Is the CCSD density matrix that of any state? The cyanate ion (NCO⁻) with C–O at 2.4 Å, (12e, 10o)

The model geometry is linear, with these bond lengths in Å: C–O 1.22; C–N 1.19. From there C–O is set to 2.4 Å, the pieces moving rigidly. H is the Coulomb Hamiltonian of 12 electrons in the 10 natural orbitals of a ¹A₁ CASSCF/cc-pVDZ solution, with 5 inner orbitals (5 a₁) kept full. This finite model is defined by its integrals in double precision, and its lower bounds say nothing about the continuum.

Orbitals (C2v labels; main atomic weights):
1 (b₁), 2 (b₂): O 2pπ
3 (a₁): σ(C–N); N 2p 57%, C 2s 28%
4 (b₁), 5 (b₂): π(C–N); N 2p 58%, C 2p 42%
6 (a₁): σ(C–O); C 2p 37%, C 2s 34%
7 (a₁): σ*(C–O); O 2p 70%, C 2s 14%
8 (b₁), 9 (b₂): π*(C–N); C 2p 57%, N 2p 42%
10 (a₁): σ*(C–N); C 2p 32%, N 2p 24%, C 2s 20%

The determinant Φ with occupations |2222220000⟩ lies at −166.9789 hartree. E is H's lowest singlet eigenvalue, in millihartree (mEh) from there, and −E will be called the correlation energy. Which positivity conditions do the CCSD moments break, and does that take the CCSD energy below E?

Energy bounds are rounded outwards (lower ones down, upper ones up), and the Hartree–Fock, MP2, CCSD and CCSD(T) energies towards E. The bounds' gaps, and the percentages that follow, come from the printed numbers.

⟨H⟩ is linear in the one- and two-electron density matrices (the moments), so its minimum under conditions that every state obeys is a lower bound, here certified in interval arithmetic. The minimizing moments are called the optimum. With annihilators a, occupations n = a†a and their total N, ⟨B†B⟩ ≥ 0 for any linear combination B of monomials aa (D), a†a† (Q) or a†a (G). For aaa (T1) or a†aa (T2), the three-electron terms cancel in ⟨B†B + BB†⟩ ≥ 0. The moments are spin-invariant, and obey the sum rules ⟨X(N − 12)⟩ = ⟨XS_z⟩ = 0 for X = 1 or a†a.

Full CI (3,588 ¹A₁ functions) gives a state Ψ with the leading weights |2222220000⟩ 0.867, |2222202000⟩ 0.047, |2221120110⟩ 0.017, |2220220200⟩ 0.014, |2222020020⟩ 0.014, |2211220101⟩ 0.0043. Ψ proves E ≤ −176.827 and is numerically exact, so a lower bound's gap to that is its own slack. MP2, CCSD (iterated from the CISD amplitudes) and CCSD(T) are floating-point values for the same H, on the restricted Hartree–Fock solution that Φ relaxes to. Its HOMO–LUMO gap is 0.51 hartree. In mEh from Φ, it lies at −7.989, MP2 at −158.027, CCSD at −172.854 and CCSD(T) at −175.499.

The CCSD moments are symmetrized matrix elements between its left (Λ) and right states. They obey the sum rules and give its energy, but since the two states differ, squares need not be positive. Like the optima, they are uncertified. In this selection, n with no arrow counts both spins, and S is an orbital's spin.
rounded mean of | Ψ | CCSD | DQG+T1+T2 | DQG
n₁, n₂ | 1.993 | 1.993 | 1.990 | 1.963
n₃ | 1.980 | 1.982 | 1.979 | 1.974
n₄, n₅ | 1.935 | 1.939 | 1.932 | 1.910
n₆ | 1.882 | 1.890 | 1.873 | 1.844
n₇ | 0.129 | 0.121 | 0.143 | 0.234
n₈, n₉ | 0.067 | 0.062 | 0.071 | 0.089
n₁₀ | 0.019 | 0.018 | 0.019 | 0.024
a†₇↑a†₇↓a₆↓a₆↑ | −0.216 | −0.210 | −0.214 | −0.219
a†₈↑a†₈↓a₄↓a₄↑ | −0.124 | −0.122 | −0.126 | −0.136
a†₇↑a†₇↓a₁↓a₁↑ | −0.054 | −0.054 | −0.055 | −0.061
S₄·S₈ | −0.015 | −0.014 | −0.014 | −0.013
S₄·S₅ | −0.007 | −0.007 | −0.008 | −0.009

An eigenvalue is the least value of a condition's mean square over B with coefficients of norm 1. For the CCSD moments:
condition | eigenvalue | its operator B
D | −0.00034 | 0.70 a₈↓a₈↑ − 0.70 a₉↓a₉↑ + …
Q | −0.00041 | 0.62 a†₄↑a†₄↓ + 0.62 a†₅↑a†₅↓ − 0.40 a†₆↑a†₆↓ + 0.13 a†₃↑a†₆↓ − 0.13 a†₃↓a†₆↑ + …
G | −0.00049 | 0.58 a†₆↑a₇↓ + 0.55 a†₄↑a₈↓ + 0.55 a†₅↑a₉↓ − 0.12 a†₆↑a₁₀↓ − 0.10 a†₃↑a₇↓ + …
T1 | −0.00020 | 0.51 a₈↑a₇↓a₁↑ − 0.51 a₉↑a₇↓a₂↑ − 0.48 a₈↓a₇↑a₁↑ + 0.48 a₉↓a₇↑a₂↑ + …
T2 | −0.00052 | 0.49 n₇↑a₆↑ + 0.31 n₇↓a₇↑ − 0.31 n₆↓a₆↑ + 0.26 n₇↓a₆↑ − 0.25 a†₆↓a₇↓a₇↑ + …

CCSD violates D, for example on orbitals 4, 5 [π(C–N)] and 8, 9 [π*(C–N)]. Take B₁ = a₅↓a₄↑, B₂ = a₅↑a₄↓ and B₃ = a₉↓a₈↑.
rounded mean of | Ψ | CCSD
B₁†B₁ = n₄↑n₅↓ | 0.94377 | 0.94621
B₂†B₂ = n₄↓n₅↑ | 0.94377 | 0.94621
B₃†B₃ = n₈↑n₉↓ | 0.00880 | 0.00688
B₁†B₂ = a†₄↑a†₅↓a₅↑a₄↓ | −0.00478 | −0.00488
B₁†B₃ = a†₄↑a†₅↓a₉↓a₈↑ | −0.07869 | −0.07578
B₂†B₃ = a†₄↓a†₅↑a₉↓a₈↑ | 0.03125 | 0.03146
For B = 2B₁ − B₂ + 25B₃, the last column gives ⟨B†B⟩ = 4×0.94621 + 0.94621 + 625×0.00688 + 4×0.00488 − 100×0.07578 − 50×0.03146 = −0.10043, against 0.80647 in Ψ.

CCSD violates Q, for example on orbitals 4, 5 [π(C–N)] and 8, 9 [π*(C–N)]. Take B₁ = a†₈↑a†₉↓, B₂ = a†₈↓a†₉↑ and B₃ = a†₄↑a†₅↓.
rounded mean of | Ψ | CCSD
B₁†B₁ = (1−n₈↑)(1−n₉↓) = 1 − n₈↑ − n₉↓ + n₈↑n₉↓ | 0.94163 | 0.94441
B₂†B₂ = (1−n₈↓)(1−n₉↑) = 1 − n₈↓ − n₉↑ + n₈↓n₉↑ | 0.94163 | 0.94441
B₃†B₃ = (1−n₄↑)(1−n₅↓) = 1 − n₄↑ − n₅↓ + n₄↑n₅↓ | 0.00872 | 0.00688
B₁†B₂ = a₉↓a₈↑a†₈↓a†₉↑ = a†₈↓a†₉↑a₉↓a₈↑ | −0.00478 | −0.00487
B₁†B₃ = a₉↓a₈↑a†₄↑a†₅↓ = a†₄↑a†₅↓a₉↓a₈↑ | −0.07869 | −0.07578
B₂†B₃ = a₉↑a₈↓a†₄↑a†₅↓ = a†₄↑a†₅↓a₉↑a₈↓ | 0.03125 | 0.03146
For B = 2B₁ − B₂ + 24B₃, the last column gives ⟨B†B⟩ = 4×0.94441 + 0.94441 + 576×0.00688 + 4×0.00487 − 96×0.07578 − 48×0.03146 = −0.08055, against 0.69575 in Ψ.

CCSD violates G, for example on orbitals 4, 5 [π(C–N)] and 8, 9 [π*(C–N)]. Take B₁ = a†₈↑a₅↓, B₂ = a†₉↑a₄↓ and B₃ = a†₄↑a₉↓.
rounded mean of | Ψ | CCSD
B₁†B₁ = n₅↓(1−n₈↑) = n₅↓ − n₅↓n₈↑ | 0.94193 | 0.94452
B₂†B₂ = n₄↓(1−n₉↑) = n₄↓ − n₄↓n₉↑ | 0.94193 | 0.94452
B₃†B₃ = (1−n₄↑)n₉↓ = n₉↓ − n₄↑n₉↓ | 0.00800 | 0.00608
B₁†B₂ = a†₅↓a₈↑a†₉↑a₄↓ = −a†₅↓a†₉↑a₈↑a₄↓ | 0.00218 | 0.00224
B₁†B₃ = a†₅↓a₈↑a†₄↑a₉↓ = −a†₄↑a†₅↓a₉↓a₈↑ | 0.07869 | 0.07578
B₂†B₃ = a†₄↓a₉↑a†₄↑a₉↓ = −a†₄↑a†₄↓a₉↓a₉↑ | 0.01424 | 0.01434
For B = 4B₁ + B₂ − 47B₃, the last column gives ⟨B†B⟩ = 16×0.94452 + 0.94452 + 2209×0.00608 + 8×0.00224 − 376×0.07578 − 94×0.01434 = −0.33576, against 2.77625 in Ψ.

CCSD violates T1, for example on orbitals 1 [O 2pπ], 3 [σ(C–N)], 4 [π(C–N)], 6 [σ(C–O)], 7 [σ*(C–O)] and 8 [π*(C–N)]. Take B₁ = a₄↑a₃↑a₁↑, B₂ = a₆↑a₄↑a₁↑ and B₃ = a₈↑a₇↑a₁↑ (braces are anticommutators).
rounded mean of | Ψ | CCSD
{B₁†, B₁} = n₁↑n₃↑n₄↑ + (1−n₁↑)(1−n₃↑)(1−n₄↑) = 1 − n₁↑ − n₃↑ − n₄↑ + n₁↑n₃↑ + n₁↑n₄↑ + n₃↑n₄↑ | 0.955274 | 0.957676
{B₂†, B₂} = n₁↑n₄↑n₆↑ + (1−n₁↑)(1−n₄↑)(1−n₆↑) | 0.907675 | 0.911728
{B₃†, B₃} = n₁↑n₇↑n₈↑ + (1−n₁↑)(1−n₇↑)(1−n₈↑) | 0.002283 | 0.000102
{B₁†, B₂} = −[n₁↑n₄↑ − (1−n₁↑)(1−n₄↑)]a†₃↑a₆↑ = (1 − n₁↑ − n₄↑)a†₃↑a₆↑ | −0.000458 | −0.000382
{B₁†, B₃} = [n₁↑ + (1−n₁↑)]a†₃↑a†₄↑a₈↑a₇↑ = a†₃↑a†₄↑a₈↑a₇↑ | −0.008920 | −0.008403
{B₂†, B₃} = [n₁↑ + (1−n₁↑)]a†₄↑a†₆↑a₈↑a₇↑ = a†₄↑a†₆↑a₈↑a₇↑ | 0.005494 | 0.006934
For B = B₁ − B₂ + 97B₃, the last column gives ⟨B†B + BB†⟩ = 0.957676 + 0.911728 + 9409×0.000102 + 2×0.000382 − 194×0.008403 − 194×0.006934 = −0.145492, against 20.548296 in Ψ.

The lower bounds L are:
conditions | L | gap over −E | seconds
DQ | −1514.854 | 757% | 0.3
DQG | −209.881 | 19% | 0.4
DQG+T1 | −192.881 | 9.1% | 1.1
DQG+T1+T2 | −178.702 | 1.1% | 12
Each comes with an identity ⟨H⟩ − L = a sum of squares, which holds for any moments that obey the sum rules. Split by condition, the certificates found give, in mEh:
certificate | moments | D | Q | G | T1 | T2 | rounding | ⟨H⟩ − L
DQ | Ψ | 142.635 | 1195.391 | – | – | – | 0.001 | 1338.027
DQ | CCSD | 142.018 | 1199.982 | – | – | – | 0.000 | 1342.000
DQG | Ψ | 4.915 | 4.914 | 23.223 | – | – | 0.002 | 33.054
DQG | CCSD | 5.120 | 4.711 | 27.196 | – | – | 0.000 | 37.027
DQG+T1 | Ψ | 0.224 | 1.268 | 8.709 | 5.852 | – | 0.001 | 16.054
DQG+T1 | CCSD | 0.187 | 1.442 | 12.317 | 6.081 | – | 0.000 | 20.027
DQG+T1+T2 | Ψ | 0.000 | 0.143 | 0.517 | 0.002 | 1.211 | 0.002 | 1.875
DQG+T1+T2 | CCSD | 0.000 | 0.240 | 2.390 | 0.002 | 3.214 | 0.002 | 5.848

CCSD is at least 3.973 mEh above E (about 2.2% of −E), although no state has its moments. CCSD(T) is at least 1.328 mEh above E (about 0.75% of −E). MP2 is at least 18.800 mEh above E (about 11% of −E).